Delsarte–Yudin and Cohn–Woo three-point bounds for 17 particles on the sphere S⁴ with the logarithmic repulsion −ln r

N = 17 classical particles lie on the unit sphere in ℝ⁵, and r is the chord between two. The energy E sums −ln r over all 136 pairs, and E₀ is its minimum.

Bounds are rounded outwards (lower ones down, upper ones up). The percentages that pairs and triples leave or close come from the printed bounds.

With t = x·y = 1 − r²/2, a pair has f(t) = −½ ln(2 − 2t). The zonal polynomials of S⁴ are P₁ = t, P₂ = (5t² − 1)/4, P₃ = (7t³ − 3t)/4, P₄ = (21t⁴ − 14t² + 1)/8, … By the addition theorem, each structure factor S_k = 1 + (2/17) Σ_pairs P_k(t) is a sum of squares. For h = Σ c_k P_k,
E = 144.5 c₀ − 8.5 h(1) + Σ_pairs (f − h) + 8.5 Σ_(k≥1) c_k S_k,
so E₀ ≥ 144.5 c₀ − 8.5 h(1) if h ≤ f and c₁, c₂, … ≥ 0.

Where should h touch f? The uniform moments are ⟨t^j⟩ = 0, 1/5, 0, 3/35, … If S₁ to S_m vanished, a particle's 16 partners would have Σ t^j = 17⟨t^j⟩ − 1 = −1, 12/5, −1, 16/35, … up to j = m. Rule m, the Gauss or Radau quadrature for these sums, puts w partners at each root t of a polynomial. As f's derivatives are nonnegative, its Hermite interpolant there is an h ≤ f. Each has c_k ≥ 0, and proves E₀ ≥ 8.5 Σ w f. The last column is the rule's own 1 + Σ w P_(m+1)(t), which no real configuration can make negative. All entries are calculated from the unrounded t and w.
m | polynomial | t (w) | f(t) | lower bound | S_(m+1)
1 | 16t + 1 | −1/16 (16) | −0.3769 | −51.26 | −2.9
2 | (t + 1)(75t − 7) | −1 (2.28), 0.093 (13.72) | −0.6931, −0.2976 | −48.14 | −2.2
3 | 55t² + 20t − 7 | −0.582 (5.62), 0.219 (10.38) | −0.5760, −0.2232 | −47.2002 | 0.56
At m = 4 the rule needs w = −1.3 at t = −1. Rule 3 has S₅ = 2.6, S₆ = 1.1, S₇ = −0.093, S₈ = 1.1, S₉ = 1.3. Imposing S_k ≥ 0 up to k = 16 gives −47.1931.

For an explicit h of degree 3, round the nodes to −0.6, −0.6, 0.2, 0.2 (doubled where h is tangent). Calculated unrounded and shown to 6 decimals, f's divided differences are
order 0: −0.581575, −0.581575, −0.235002, −0.235002
order 1: 0.3125, 0.433217, 0.625
order 2: 0.150896, 0.239729
order 3: 0.111041
h = −0.581575 + 0.3125(t + 0.6) + 0.150896(t + 0.6)² + 0.111041(t + 0.6)²(t − 0.2)
= −0.347748 + 0.5069t + 0.261937t² + 0.111041t³
= −0.29536 + 0.554489 P₁ + 0.20955 P₂ + 0.063452 P₃.
Here f − h = (t + 0.6)²(t − 0.2)² f⁽⁴⁾(ξ)/24 ≥ 0, h(1) = 0.53213 and E₀ ≥ −47.203.

Could real particles follow rule 3? Call its shells A, B. The polynomials ℓ_a = Σ ℓ_ak P_k that are 1 on shell a and 0 on the others are 0.273 − 1.2487 P₁, 0.727 + 1.2487 P₁. Sums of their products would be uniform averages, so a pair in shell c, at t, would carry 17 Σ ℓ_ak ℓ_bk P_k(t)/n_k − ℓ_a(1)δ_bc − ℓ_b(1)δ_ac triangles with the other sides a and b, where n_k = 1, 5 counts harmonics. The table uses the unrounded t and ℓ.
ab on c | Gram determinant | count
AA on A | −0.412 | 0.131
AB on A | 0.422 | 4.485
BB on A | 0.51 | 5.899
AA on B | 0.422 | 2.426
AB on B | 0.51 | 3.191
BB on B | 0.878 | 6.193
The count is positive, although a negative determinant forbids the triangle, for AA on A. About one particle, each of its B partners would see others at azimuthal cosines −0.662 (×3.191), 0.179 (×6.193), so (from the unrounded values) their structure factors on S³ would start 0, 0, 0.22, 1.02, 2.59, 0.52, −0.04, first negative at k = 7.

For three distinct particles x, y, z let u = x·y, v = x·z, p = y·z − uv and q = (1 − u²)(1 − v²). The zonal polynomials of the azimuths about x become Q₀ = 1, Q₁ = p, Q₂ = (4p² − q)/3, Q₃ = 2p³ − pq, Q₄ = (16p⁴ − 12p²q + q²)/5, Q₅ = (16p⁵ − 16p³q + 3pq²)/3, … Averaged over triples, M_k[i, j] = 15⟨u^i v^j Q_k⟩ + ⟨u^(i+j) (1 − u²)^k⟩ is positive semidefinite, by the same addition theorem, and the Gram determinant requires q ≥ p². A semidefinite program adds this up to total degree D, and interval arithmetic verifies its bound.
D | moments | nearest shells t (w) with w > 0.06, uncertified | lower bound | seconds
6 | 22 | −0.6 (4.9), −0.4 (0.9), 0.22 (10.3) | no gain | 0.2
8 | 40 | −0.6 (4.8), −0.41 (1), 0.22 (10.3) | no gain | 0.5
10 | 66 | −0.67 (0.9), −0.56 (4.6), 0.09 (1.2), 0.23 (9.2) | −47.1868 | 0.5
12 | 101 | −0.68 (0.9), −0.57 (4.5), −0.27 (0.3), 0.13 (1.7), 0.24 (8.6) | −47.1843 | 2.7
14 | 146 | …, −0.6 (4.4), −0.44 (1.1), −0.03 (0.4), 0.22 (9.6), 0.31 (0.3) | −47.1821 | 8.4
16 | 203 | −0.64 (2.4), −0.54 (2.9), −0.23 (0.5), 0.11 (0.6), 0.23 (9.5) | −47.1802 | 19

The best of 1000 numerical descents has, numerically, 3 kinds of site (8 + 8 + 1). Its pairs lie at t = −0.778 (×4), −0.581 (×4), −0.572 (×32), −0.458 (×8), 0.111 (×24), 0.210 (×24), 0.267 (×32), 0.333 (×8), where f = −0.6344, −0.5755, −0.5726, −0.5351, −0.2878, −0.2289, −0.1915, −0.1442 (at the unrounded t). Its verified energy gives −47.1802 ≤ E₀ ≤ −47.1264. Random positions average −37.601, so the correlation energy (the amount that the upper bound saves) is 9.525. Pairs alone leave 0.70% of the correlation energy. Triples close 0% of that at D = 6, 0% at D = 8, 9.4% at D = 10, 13.2% at D = 12, 16.5% at D = 14 and 19.3% at D = 16, leaving 0.56%.

At D = 12 the gain over pairs (uncertified) falls to 85% without M₀, 26% without M₁ and 4% without M₂. It stays above 95% without any one of q ≥ p², M₃, M₄ and M₅. These tests don't cover the other constraints. At D = 16, S₁ to S₇ are 0, 0, 0.0026, 0.63, 2.5, 1.1, 0.069 in the relaxed optimum (where 0 means under 10⁻⁴) and 0, 0.0025, 0.050, 0.65, 2.4, 1.1, 0.12 in the trial. On the trial, the certificate's slack comes from penalized triangles (39%), M₂ (35%), M₁ (18%) and smaller terms (8%). No pair's slack can exceed the gap, so interval bounds on it show that a ground state has every r ≥ 0.31.